Two-sided bounds on the ionization energies of xenon difluoride

Xenon difluoride, XeF₂, is linear, in the order F–Xe–F along z. It has F–Xe = 1.99 Å. Ĥ is the Coulomb Hamiltonian of 10 electrons (34 more are frozen) in 8 orbitals: 2πg⁴ 6σg² 3πu⁴ of Hartree–Fock (RHF) in def2-TZVP (whose core potential replaces a further 28 electrons, not counted in the labels), and the span of their 3 most occupied MP2 natural virtuals. Its rounded integrals define a finite-basis problem, not the continuum one. Energies are in eV, with totals counted from E(RHF) = −527.071 Eh. The Fock levels are 2πg −17.24, 6σg −14.82, 3πu −13.87, 5σu 4.91 and 3πg 20.31. Percentages are uncertified weights of vectors in excitations i → a of the RHF determinant (only the largest are listed).

ψ is the lowest of 178 ¹Ag states (in D₂h). Bound the vertical ionization energies I₁ ≤ I₂ ≤ …, counted within each symmetry, to ²B₃u, ²Ag and ²B₃g states of XeF₂⁺ in the same orbitals, with trial spaces of up to n + 1 holes and n particles (1h, 2h1p, …) and sharp floors under higher levels. Bounds are rounded outwards. Widths are taken from the printed bounds; other table entries, intermediate steps and diagnostics use unrounded values.

As exceptions, the intervals for I + ε and comparisons between bounds come from the printed numbers. In the tables, the Ritz value θ₁ is an upper bound, and so is rounded up.

A converged Temple bound fixes ψ's energy at −1.2218. Counted from there, Ritz values θ_j are upper bounds on I_j. Let W be the Gram matrix of their residuals, with W₁₁ = σ₁². Let β_m be level m + 1, rounded down after an untimed diagonalization and proved by a Cholesky factorization, so that I_(m+1) ≥ β_m. If θ_m < β_m, the eigenvalues of the m×m matrix θ_j δ_jk − W_jk/√((β_m − θ_j)(β_m − θ_k)) are lower bounds on I₁ to I_m (Lehmann; Temple for m = 1).

²B₃u has 298 states, beginning with 95% 3πu hole, 97% 2πg 6σg → 5σu, 70% 2πg 6σg → 5σu and 86% 3πu³ → 5σu², and β₁ = 27.80, β₂ = 31.76 and β₃ = 33.39. The bare 3πu hole has θ = 13.869 + 1.222, and 29% of its variance is from 2h1p terms; its largest part is 23% 2πg² 3πu → 3πg². At 2h1p, θ₁ = 14.345, θ₂ = 28.983, W₁₁ = 41.95, W₂₂ = 53.98 and |W₁₂| = 1.151. Temple gives I₁ ≥ 14.345 − 41.95/(27.80 − 14.345) ≈ 11.22. For m = 2 the diagonal is 14.345 − 41.95/17.415 = 11.94 and 28.983 − 53.98/2.777 = 9.54, and the coupling 1.151/√(17.415×2.777) = 0.166, so I₁ ≥ 9.53 and I₂ ≥ 11.94.
space | size | ms | θ₁ | σ₁ | I₁ ≥ (m = 1) | I₁ ≥ (m = 2) | I₁ ≥ (m = 3) | I₂ without β₁
1h | 1 | 0.4 | 15.10 | 8.32 | 9.64 | – | – | –
2h1p | 11 | 0.4 | 14.35 | 6.48 | 11.22 | 9.53 | – | [11.94, 28.99]
3h2p | 60 | 0.5 | 13.47 | 1.97 | 13.19 | 13.25 | 13.27 | [26.15, 27.93]
4h3p | 159 | 1 | 13.429 | 1.00 | 13.358 | 13.373 | 13.377 | [27.70, 27.81]
5h4p | 257 | 3 | 13.4185 | 0.188 | 13.4160 | 13.4165 | 13.4167 | [27.8019, 27.8045]
6h5p | 292 | 4 | 13.4183 | 0.0411 | 13.4181 | 13.4181 | 13.4181 | [27.8042, 27.8043]
At 3h2p, m = 3 is 1.4 times as tight as Temple.

²Ag has 290 states, beginning with 98% 6σg hole, 99% 2πg 3πu → 5σu, 99% 2πg 3πu → 5σu and 88% 2πg 3πu → 5σu, and β₁ = 23.44, β₂ = 23.50 and β₃ = 25.77. The bare 6σg hole has θ = 14.818 + 1.222, and 38% of its variance is from 2h1p terms; its largest part is 38% 2πg 6σg → 3πg. At 2h1p, Temple gives I₁ ≥ 15.466 − 4.765²/(23.44 − 15.466) ≈ 12.61.
space | size | ms | θ₁ | σ₁ | I₁ ≥ (m = 1) | I₁ ≥ (m = 2) | I₁ ≥ (m = 3)
1h | 1 | 0.3 | 16.04 | 7.37 | 8.70 | – | –
2h1p | 9 | 0.4 | 15.47 | 4.76 | 12.61 | – | 7.50
3h2p | 57 | 0.6 | 15.06 | 1.57 | 14.75 | – | 14.82
4h3p | 155 | 1 | 15.026 | 0.375 | 15.009 | 5.899 | 15.012
5h4p | 252 | 3 | 15.0246 | 0.0892 | 15.0236 | 15.0236 | 15.0238
6h5p | 286 | 3 | 15.0246 | 0.00826 | 15.0244 | 15.0244 | 15.0245
At 3h2p, m = 3 is 1.3 times as tight as Temple. At 4h3p, m = 2 is 540 times looser than Temple.

²B₃g has 304 states, beginning with 92% 2πg hole, 99% 6σg 3πu → 5σu, 86% 6σg 3πu → 5σu and 99% 2πg 3πu² → 5σu², and β₁ = 22.85, β₂ = 28.48 and β₃ = 32.20. The bare 2πg hole has θ = 17.235 + 1.222, and 44% of its variance is from 2h1p terms; its largest part is 25% 2πg² → 3πg. At 2h1p, Temple gives I₁ ≥ 16.830 − 5.609²/(22.85 − 16.830) ≈ 11.60.
space | size | ms | θ₁ | σ₁ | I₁ ≥ (m = 1) | I₁ ≥ (m = 2) | I₁ ≥ (m = 3)
1h | 1 | 0.4 | 18.46 | 9.49 | −2.05 | – | –
2h1p | 12 | 0.4 | 16.84 | 5.61 | 11.60 | 14.12 | 7.88
3h2p | 63 | 0.6 | 16.22 | 2.36 | 15.37 | 15.75 | 15.85
4h3p | 168 | 1 | 16.146 | 0.829 | 16.042 | 16.089 | 16.102
5h4p | 260 | 3 | 16.1381 | 0.159 | 16.1342 | 16.1359 | 16.1364
6h5p | 298 | 4 | 16.1379 | 0.0338 | 16.1376 | 16.1377 | 16.1377
At 4h3p, m = 3 is 2.4 times as tight as Temple. At 2h1p, m = 3 is 1.7 times looser than Temple.

The best bounds, including those from β, compare with Koopmans' theorem (ε is the Fock level, as rounded) as follows, for the distinct tabulated levels enclosed to within 2 eV:
state | largest part | I | width/I | Koopmans' −ε | I + ε
1 ²B₃u | 95% 3πu hole | [13.4181, 13.4183] | 0.0015% | 13.87 | [−0.4519, −0.4517]
1 ²Ag | 98% 6σg hole | [15.0245, 15.0246] | 0.00067% | 14.82 | [0.2045, 0.2046]
1 ²B₃g | 92% 2πg hole | [16.1377, 16.1379] | 0.0012% | 17.24 | [−1.1023, −1.1021]
2 ²B₃u | 97% 2πg 6σg → 5σu | [27.8042, 27.8043] | 0.00036% | – | –